Gap of a frustration-free condensate with 6 modes

N bosons with annihilators a, b, c, d, e, f have the Hamiltonian H/N, where H = B₁†B₁ + B₂†B₂ + 2B₃†B₃ + B₄†B₄ + B₅†B₅ + B₆†B₆ and
B₁ = ac − b²
B₂ = ad − bc
B₃ = af − be
B₄ = bd − c²
B₅ = bf − ce
B₆ = cf − de
Bound the least nonzero level Δ as N → ∞.

All bounds are rounded outwards (lower ones down, upper ones up). The percentage width comes from the printed bounds.

H is a sum of positive terms hᵢⱼ, one for each pair of particles. On monomials in the creation operators it acts by differentiation, and is an integer matrix. It conserves n(b) + 2n(c) + 3n(d) − n(e) and n(b) + 2n(c) + 3n(d) + n(f). Two particles: H = [[1,−2], [−1,2]] on ac,b²; H = [[1,−1], [−1,1]] on ad,bc; H = [[2,−2], [−2,2]] on af,be; H = [[1,−2], [−1,2]] on bd,c²; H = [[1,−1], [−1,1]] on bf,ce; H = [[1,−1], [−1,1]] on cf,de; and H = 0 on any other pair. So a pair term has norm 4.

Upper bounds. A condensate φ on which every B vanishes has zero energy. Move one boson to an eigenvector of the weighted sum of ∇B∇Bᵀ/|φ|². That state is an eigenstate of H/N up to an error of order 1/√N, so each nonzero eigenvalue x is at least Δ. A search for condensates with low x gave these examples. By amplitudes a:b:c:d:e:f,
0:0:0:0:1:0 has [[0,0,0,0,0,0], [0,2,0,0,0,0], [0,0,1,0,0,0], [0,0,0,1,0,0], [0,0,0,0,0,0], [0,0,0,0,0,0]], x³(x − 1)²(x − 2) = 0, so Δ ≤ 1.
0:0:0:0:0:1 has [[2,0,0,0,0,0], [0,1,0,0,0,0], [0,0,1,0,0,0], [0,0,0,0,0,0], [0,0,0,0,0,0], [0,0,0,0,0,0]], x³(x − 1)²(x − 2) = 0, so Δ ≤ 1.
0:0:0:0:1:1 has [[2,−2,0,0,0,0], [−2,3,−1,0,0,0], [0,−1,2,−1,0,0], [0,0,−1,1,0,0], [0,0,0,0,0,0], [0,0,0,0,0,0]]/2, x³(4x³ − 16x² + 17x − 4) = 0, so Δ ≤ 0.3286.
1:3:9:27:0:0 has [[810,−297,−72,27,0,0], [−297,846,−465,72,0,0], [−72,−465,334,−57,0,0], [27,72,−57,10,0,0], [0,0,0,0,828,−276], [0,0,0,0,−276,92]]/820, x³(410x − 377)(41x − 46)(410x − 623) = 0, so Δ ≤ 377/410.
1:1:1:1:12:12 has [[290,−291,0,1,−24,24], [−291,438,−147,0,12,−12], [0,−147,294,−147,0,0], [1,0,−147,146,12,−12], [−24,12,0,12,4,−4], [24,−12,0,−12,−4,4]]/292, x³(21316x³ − 85848x² + 92495x − 22638) = 0, so Δ ≤ 0.3468.
1:1:1:1:2:2 has [[10,−11,0,1,−4,4], [−11,18,−7,0,2,−2], [0,−7,14,−7,0,0], [1,0,−7,6,2,−2], [−4,2,0,2,4,−4], [4,−2,0,−2,−4,4]]/12, x³(36x³ − 168x² + 235x − 98) = 0, so Δ ≤ 0.7756.

Lower bounds. H² sums products of pair terms that coincide (≥ 0), share one particle (T) or are disjoint (R ≥ 0). If T + tR ≥ κH for n particles and some fixed t, averaging over the n-subsets of N particles gives T + tR(n − 3)/(N − 3) ≥ κH(N − 2)/(n − 2). For large N the left side is at most H², so Δ ≥ κ/(n − 2). For n = 3, κ is the least generalized eigenvalue away from the zero mode. On the classes of connected states on which H acts, leaving out repeated spectra:
a²c,ab²: H = [[2,−2], [−2,2]], T = [[2,−2], [−2,2]], κ = 1
a²d,abc,b³: H = [[2,−1,0], [−2,2,−6], [0,−1,6]], T = [[2,−2,6], [−4,7,−30], [2,−5,24]], κ² − 5κ + 3 = 0, κ = (5 − √13)/2
a²f,abe: H = [[4,−2], [−4,2]], T = [[8,−4], [−8,4]], κ = 2
abd,ac²,b²c: H = [[2,−2,−2], [−1,4,−2], [−1,−2,4]], T = [[3,−2,−4], [−1,10,−8], [−2,−8,12]], 3κ² − 14κ + 14 = 0, κ = (7 − √7)/3
abf,ace,b²e: H = [[3,−1,−4], [−1,2,−2], [−2,−1,6]], T = [[8,1,−18], [1,2,−6], [−9,−3,24]], 5κ² − 24κ + 15 = 0, κ = (12 − √69)/5
acf,ade,b²f,bce: H = [[4,−1,−2,−2], [−1,2,0,−1], [−1,0,4,−1], [−2,−1,−2,4]], T = [[10,−2,−6,−5], [−2,2,4,−2], [−3,2,10,−4], [−5,−2,−8,11]], 12κ³ − 73κ² + 126κ − 46 = 0, κ = 0.4960
adf,bcf,bde,c²e: H = [[3,−1,−2,0], [−1,3,−1,−2], [−2,−1,4,−2], [0,−1,−1,4]], T = [[4,−2,−5,6], [−2,7,−1,−8], [−5,−1,10,−8], [3,−4,−4,10]], 13κ³ − 76κ² + 122κ − 41 = 0, κ = 0.4550
af²,bef,ce²: H = [[4,−2,0], [−4,3,−2], [0,−1,2]], T = [[8,−6,4], [−12,9,−6], [4,−3,2]], κ(κ − 3) = 0, κ = 0
bdf,c²f,cde: H = [[2,−2,−1], [−1,4,−1], [−1,−2,2]], T = [[2,−4,0], [−2,10,−3], [0,−6,3]], 3κ² − 10κ + 6 = 0, κ = (5 − √7)/3
bf²,cef,de²: H = [[2,−1,0], [−2,2,−2], [0,−1,2]], T = [[2,−2,2], [−4,4,−4], [2,−2,2]], κ(κ − 2) = 0, κ = 0
That proves nothing.
For n = 4, t = 1, κ is the least generalized eigenvalue away from the zero mode. On the worst classes of connected states on which H acts, leaving out repeated spectra:
abf²,acef,ade²,b²ef,bce²: H = [[6,−1,0,−4,0], [−2,5,−2,−2,−4], [0,−1,3,0,−1], [−4,−1,0,8,−2], [0,−2,−1,−2,7]], T + R = [[34,−5,2,−38,12], [−10,24,−8,−4,−26], [2,−4,6,4,−4], [−38,−2,4,60,−22], [12,−13,−4,−22,40]], 71κ⁴ − 1257κ³ + 7263κ² − 15444κ + 8412 = 0, κ = 0.8150
adf²,bcf²,bdef,c²ef,cde²: H = [[5,−1,−2,0,0], [−1,5,−1,−2,0], [−4,−2,5,−2,−2], [0,−2,−1,6,−2], [0,0,−1,−2,4]], T + R = [[16,−4,−11,6,4], [−4,22,−4,−16,6], [−22,−8,24,−8,−10], [6,−16,−4,32,−14], [4,6,−5,−14,14]], 25κ⁴ − 371κ³ + 1869κ² − 3606κ + 2032 = 0, κ = 0.9452
aef²,be²f,ce³: H = [[4,−4,0], [−4,5,−3], [0,−1,3]], T + R = [[16,−20,12], [−20,26,−18], [4,−6,6]], κ² − 6κ + 4 = 0, κ = 3 − √5
af³,bef²,ce²f,de³: H = [[6,−2,0,0], [−6,4,−2,0], [0,−2,3,−3], [0,0,−1,3]], T + R = [[24,−12,4,0], [−36,20,−10,6], [12,−10,10,−12], [0,2,−4,6]], κ(κ² − 8κ + 14) = 0, κ = 0
bf³,cef²,de²f: H = [[3,−1,0], [−3,3,−2], [0,−2,2]], T + R = [[6,−4,2], [−12,10,−6], [6,−6,4]], κ² − 4κ + 2 = 0, κ = 2 − √2
That proves nothing.

Lower bounds on Δ as n grows. Knabe's version uses only the n-particle gap ε and the pair term's norm, and the other columns are κ/(n − 2):
n | largest matrix | gap ε of H ≥ | Knabe (ε − 4)/(n − 2) | t = 0 | t = 1 | t = 100 | seconds
3 | 4 | 2 | none | none | none | none | 0.04
4 | 6 | 2.199 | none | none | none | none | 0.07
5 | 9 | 2.556 | none | 0.131 | 0.131 | 0.131 | 0.4
7 | 18 | 3.171 | none | 0.196 | 0.196 | 0.196 | 0.7
10 | 40 | 4.096 | 0.012 | 0.236 | 0.236 | 0.236 | 2

So 0.236 ≤ Δ ≤ 0.3286, a width of 28% of the upper bound. A worst state (uncertified) at n = 10, t = 100 has mean composition 3:2:1:5:47:42%, against 0:0:0:0:50:50% for the best condensate above.